⁸⁶Kr in the f5/2–p3/2–p1/2–g9/2 shell model with a Gaussian force, spin 6

⁸⁶Kr is modelled as eight protons outside an inert ⁷⁸Ni core, in the finite basis of the orbits 0f5/2, 1p3/2, 1p1/2 and 0g9/2 at ε = 0, 1.1, 2.5 and 4 MeV. They interact only through the force v exp(−r₁₂²/(0.6 b)²), for oscillator orbitals of length b, with v = −48 MeV in spin singlets and −12 MeV in triplets. Bound E, the lowest of the 2,768 levels with spin I = 6 and either parity.

Bounds are rounded outwards (lower ones down, upper ones up). Gaps come from the printed numbers, and each set of other percentages is rounded to sum to 100%, counting any unlisted rest.

Some diagonal elements of the interaction V, in MeV:
f5/2–f5/2, J = 0, 2, 4: −1.16, −0.34, −0.16
f5/2–p3/2, J = 1…4: −0.11, −0.15, −0.05, −0.40
f5/2–p1/2, J = 2, 3: −0.37, −0.06
p3/2–p3/2, J = 0, 2: −1.07, −0.33
p3/2–p1/2, J = 1, 2: −0.08, −0.58
p1/2–p1/2, J = 0: −0.58
Between J = 0 pairs in f5/2, p3/2, p1/2, g9/2, V ≈ [−1.16, −0.44, −0.33, −0.96; −0.44, −1.07, −0.70, −0.58; −0.33, −0.70, −0.58, −0.39; −0.96, −0.58, −0.39, −1.32].

Average over all determinants of (f5/2)⁶ (p3/2)². Pair counts times means of the unrounded V are 15·(−0.288) for f5/2–f5/2, 12·(−0.209) for f5/2–p3/2 and 1·(−0.454) for p3/2–p3/2. With Σε = 2.2, this centroid, taken without regard to spin, is −5.08.

H is the sum over 28 pairs of V + (ε₁ + ε₂)/7, whose lowest eigenvalues are at least −2.345 (J = 0⁺), −0.801 (J = 2⁺), −0.620 (J = 0⁺) and −0.372 (J = 4⁺). So E ≥ 28·(−2.345) ≥ −65.66. By Yang's bound one pair state holds at most 8·16/(2·22) = 32/11 pairs, so filling the multiplets gives E ≥ (32/11)·(−2.345) + (160/11)·(−0.801) + (32/11)·(−0.620) + (84/11)·(−0.372) ≥ −23.12.

Minimizing ⟨H⟩ over two-body density matrices that obey necessary conditions gives a lower bound. Coupled to good angular momentum, the matrix has 65 entries, with ⟨I²⟩ = 42 (which fixes the spin only on average). D, Q and G require ⟨O†O⟩ ≥ 0 for O = aa, a†a† and a†a, and T1 and T2 require ⟨O†O + OO†⟩ ≥ 0 for a†a†a† and a†a†a, in blocks labelled by the rank and parity of O. Where a row's optimum clearly violates a block not yet imposed, one is named.
conditions | blocks, largest size | E ≥ | gap | violated eigenvalue | time
D | 13, 6 | −41.71 | 1386% | G(1⁺): −3.1 | 40 ms
DQ | 26, 6 | −41.52 | 1379% | G(1⁺): −3.0 | 60 ms
DG | 29, 9 | −5.22 | 96% | Q(0⁺): −0.19 | 70 ms
DQG | 42, 9 | −5.17 | 95% | T2(1/2⁻): −0.045 | 80 ms
+T1 | 63, 16 | −5.15 | 94% | T2(1/2⁻): −0.044 | 0.2 s
+T2 | 88, 50 | −4.72 | 79% | – | 1 s
From above, diagonalization in the better parity sector (6,476 states, 0.5 s) gives −2.49. So −4.72 ≤ E ≤ −2.49 MeV, with the lower bound from the +T2 row, whose own certificate isn't printed. Gaps to that upper bound are shares of 2.83 MeV, the depth of V's lowest eigenvalue.

In the trial state, the DQG certificate's squares make up its gap of 2.68 MeV (G 62%, D 38%, Q under 1%). Of its 16 G blocks, these matter most. Listed, from unrounded values, are the lowest eigenvalue at the DQ optimum, the MeV lost if the block is dropped, its squares' value in the trial state, and the main transitions in its leading square.
block | eigenvalue | loss | value | transitions
(1⁺) | −3.00 | 2.3 | 0.49 | 33% p1/2→p3/2, 23% p1/2→p1/2, 16% f5/2→f5/2
(3⁺) | −3.00 | 0.58 | 0.83 | 81% g9/2→g9/2, 12% f5/2→f5/2, 6% p3/2→f5/2
(2⁻) | −1.53 | 0.57 | 0.04 | 99% g9/2→f5/2
(3⁻) | −1.00 | 0.21 | 0.05 | 69% g9/2→f5/2, 29% g9/2→p3/2
(2⁺) | −3.00 | 0.13 | 0.08 | 52% p1/2→f5/2, 33% p3/2→f5/2, 6% f5/2→p3/2
(4⁻) | −0.88 | 0.096 | 0.16 | 42% g9/2→f5/2, 26% g9/2→p3/2, 22% g9/2→p1/2
(5⁻) | −0.88 | 0.0072 | 0.02 | 92% g9/2→f5/2

The orbits' occupations (uncertified), and the number of pairs in the fullest J = 0 state:
optimum | f5/2 | p3/2 | p1/2 | g9/2 | pairs
DQ | 3.00 | 2.00 | 1.00 | 2.00 | 18.25
DQG | 5.36 | 2.01 | 0.14 | 0.49 | 1.32
+T1 | 5.32 | 2.02 | 0.16 | 0.51 | 1.38
+T2 | 5.31 | 2.03 | 0.14 | 0.52 | 1.26
diagonalization | 5.73 | 1.18 | 0.04 | 1.05 | 1.04

With ⟨H⟩ ≤ −2.49 added, the last rung proves that the lowest state has, on average, 2.98 to 6.00 nucleons in f5/2, 0.35 to 3.98 in p3/2, 0.00 to 1.65 in p1/2 and 0.04 to 1.81 in g9/2.